Quantum Max Cut on a graph with 11 vertices and 15 edges, with weights

On 11 qubits, hᵢⱼ = (1 − SWAPᵢⱼ)/2 projects on a singlet. Bound the top eigenvalue λ of Σ w hᵢⱼ over the 15 edges:
w = 3 on 5–6, 6–10, 8–9, 8–11
w = 2 on 1–2, 1–3, 2–3, 3–4, 4–5, 7–8, 7–9, 9–10, 10–11
w = 1 on 5–7, 6–7

Bounds are rounded outwards (lower ones down, upper ones up). Percentages come from the printed bounds, and the share of λ that the matching achieves is rounded down.

Any state's score bounds λ from below. A maximum cut, {1,2,4,6,7,9,11} | {3,5,8,10}, misses 1–2, 6–7, 7–9, and scores 27/2 as a product state. Singlets on the matching 1–2, 4–5, 6–10, 7–9, 8–11 leave 1/4 on the other edges, and score 12 + 20/4 = 17.

From above, a star of d edges has Σh ≤ (d+1)/2, so the positive parts of 2⟨h⟩ − 1 form a fractional matching. Its dual, yᵢ + yⱼ ≥ w with y = 2 on {6}, 3/2 on {8,9,11}, 1 on {1…5,10} and 1/2 on {7}, gives λ ≤ (32 + 13)/2 = 22.5.

Squares of Hermitian operators are nonnegative, and expand by h² = h and {hᵢⱼ, hᵢₖ} = (hᵢⱼ + hᵢₖ − hⱼₖ)/2.
  (3 − 2(h₃,₄ + h₄,₅))² = 9 − 6(h₃,₄ + h₄,₅) − 2h₃,₅, weight 102
  (5 − 4h₅,₆ − 3h₆,₁₀)² = 25 − 18h₅,₆ − 15h₆,₁₀ − 6h₅,₁₀, weight 34
  (4 − h₇,₈ − 2h₈,₉ − 3h₈,₁₁)² = 16 − 4.5h₇,₈ − 8h₈,₉ − 10.5h₈,₁₁ − h₇,₉ − 1.5h₇,₁₁ − 3h₉,₁₁, weight 44
  (2 − (h₇,₉ + h₈,₉ + h₉,₁₀))² = 4 − 2(h₇,₉ + h₈,₉ + h₉,₁₀) − 0.5(h₇,₈ + h₇,₁₀ + h₈,₁₀), weight 103
  (9 − 5(h₆,₁₀ + h₉,₁₀) − 3h₁₀,₁₁)² = 81 − 45(h₆,₁₀ + h₉,₁₀) − 30h₁₀,₁₁ − 12.5h₆,₉ − 7.5(h₆,₁₁ + h₉,₁₁), weight 9
  (4 − 3h₈,₁₁ − 2h₁₀,₁₁)² = 16 − 12h₈,₁₁ − 9h₁₀,₁₁ − 3h₈,₁₀, weight 38
  (3 − 2(h₁,₂ + h₁,₃ + h₂,₃))² = 9 − 6(h₁,₂ + h₁,₃ + h₂,₃), weight 102
  (3 − 2(h₅,₆ + h₅,₇ + h₆,₇))² = 9 − 6(h₅,₆ + h₅,₇ + h₆,₇), weight 51
  (3 − 2(h₇,₈ + h₇,₉ + h₈,₉))² = 9 − 6(h₇,₈ + h₇,₉ + h₈,₉), weight 60
The weighted sum is ≥ 0, with constant 102×9 + 34×25 + 44×16 + 103×4 + 9×81 + 38×16 + 102×9 + 51×9 + 60×9 = 6138. Dropping non-edges, each coefficient of −h should reach 306w:
  1–2: 102×6 = 612
  1–3, 2–3: 102×6 = 612
  3–4: 102×6 = 612
  4–5: 102×6 = 612
  5–6: 34×18 + 51×6 = 918
  5–7: 51×6 = 306
  6–7: 51×6 = 306
  6–10: 34×15 + 9×45 = 915, short by 3
  7–8: 44×4.5 + 103×0.5 + 60×6 = 609.5, short by 2.5
  7–9: 44×1 + 103×2 + 60×6 = 610, short by 2
  8–9: 44×8 + 103×2 + 60×6 = 918
  8–11: 44×10.5 + 38×12 = 918
  9–10: 103×2 + 9×45 = 611, short by 1
  10–11: 9×30 + 38×9 = 612
Since h ≤ 1, λ ≤ (6138 + 8.5)/306 < 20.0867.

Diagonalization certifies 19.01950 ≤ λ ≤ 19.01951. Measured from the lower end, the stars are 18% off and these squares 5.6%. At level k of a hierarchy, a semidefinite program finds the best sum of squares of degree-k polynomials in Paulis or swaps:
  Pauli level 1 (46 moments): λ ≤ 25.7725, 36% off
  swap level 1 (748 moments, 0.3 s): λ ≤ 19.2154, 1.0% off
  Pauli level 2 (748 moments, 0.7 s): λ ≤ 19.0699, 0.26% off
  swap level 1 plus products of two edges (2135 moments, 6 s): λ ≤ 19.01951, <0.001% off

Uncertified ⟨h⟩ at swap level 1 (in brackets, the top eigenstate), for one edge of each symmetry class: 0.96 (1.00) on 1–2, 0.27 (0.25) on 1–3, 0.89 (0.91) on 3–4, 0.55 (0.52) on 4–5, 0.79 (0.83) on 5–6, 0.31 (0.14) on 5–7, 0.32 (0.40) on 6–7, 0.62 (0.57) on 6–10, 0.25 (0.23) on 7–8, 0.54 (0.50) on 7–9, 0.60 (0.64) on 8–9, 0.84 (0.82) on 8–11, 0.69 (0.69) on 9–10, 0.60 (0.61) on 10–11. The relaxation puts 12.171 on the 36 pairs within {3…11}, where a total spin ≥ 1/2 allows (9 − 1)(9 + 3)/8 = 12. That constraint alone gives 19.1928, closing 12% of the gap.

Total spin 11/2 scores 0. For each lower total spin S, the top eigenvalue, and its bound from swap level 1 with ⟨hS²⟩ = S(S+1)⟨h⟩ imposed:
  S = 9/2, irrep [10,1], dimension 11 − 1 = 10: 6.269; bound 6.270
  S = 7/2, irrep [9,2], dimension 55 − 11 = 44: 11.427; bound 11.697
  S = 5/2, irrep [8,3], dimension 165 − 55 = 110: 15.489; bound 15.868
  S = 3/2, irrep [7,4], dimension 330 − 165 = 165: 18.027; bound 18.388
  S = 1/2, irrep [6,5], dimension 462 − 330 = 132: 19.020; bound 19.208
Only S = 1/2 has a bound reaching λ.

By the printed squares alone, the matching achieves 17/20.0867 ≥ 84.6% of λ.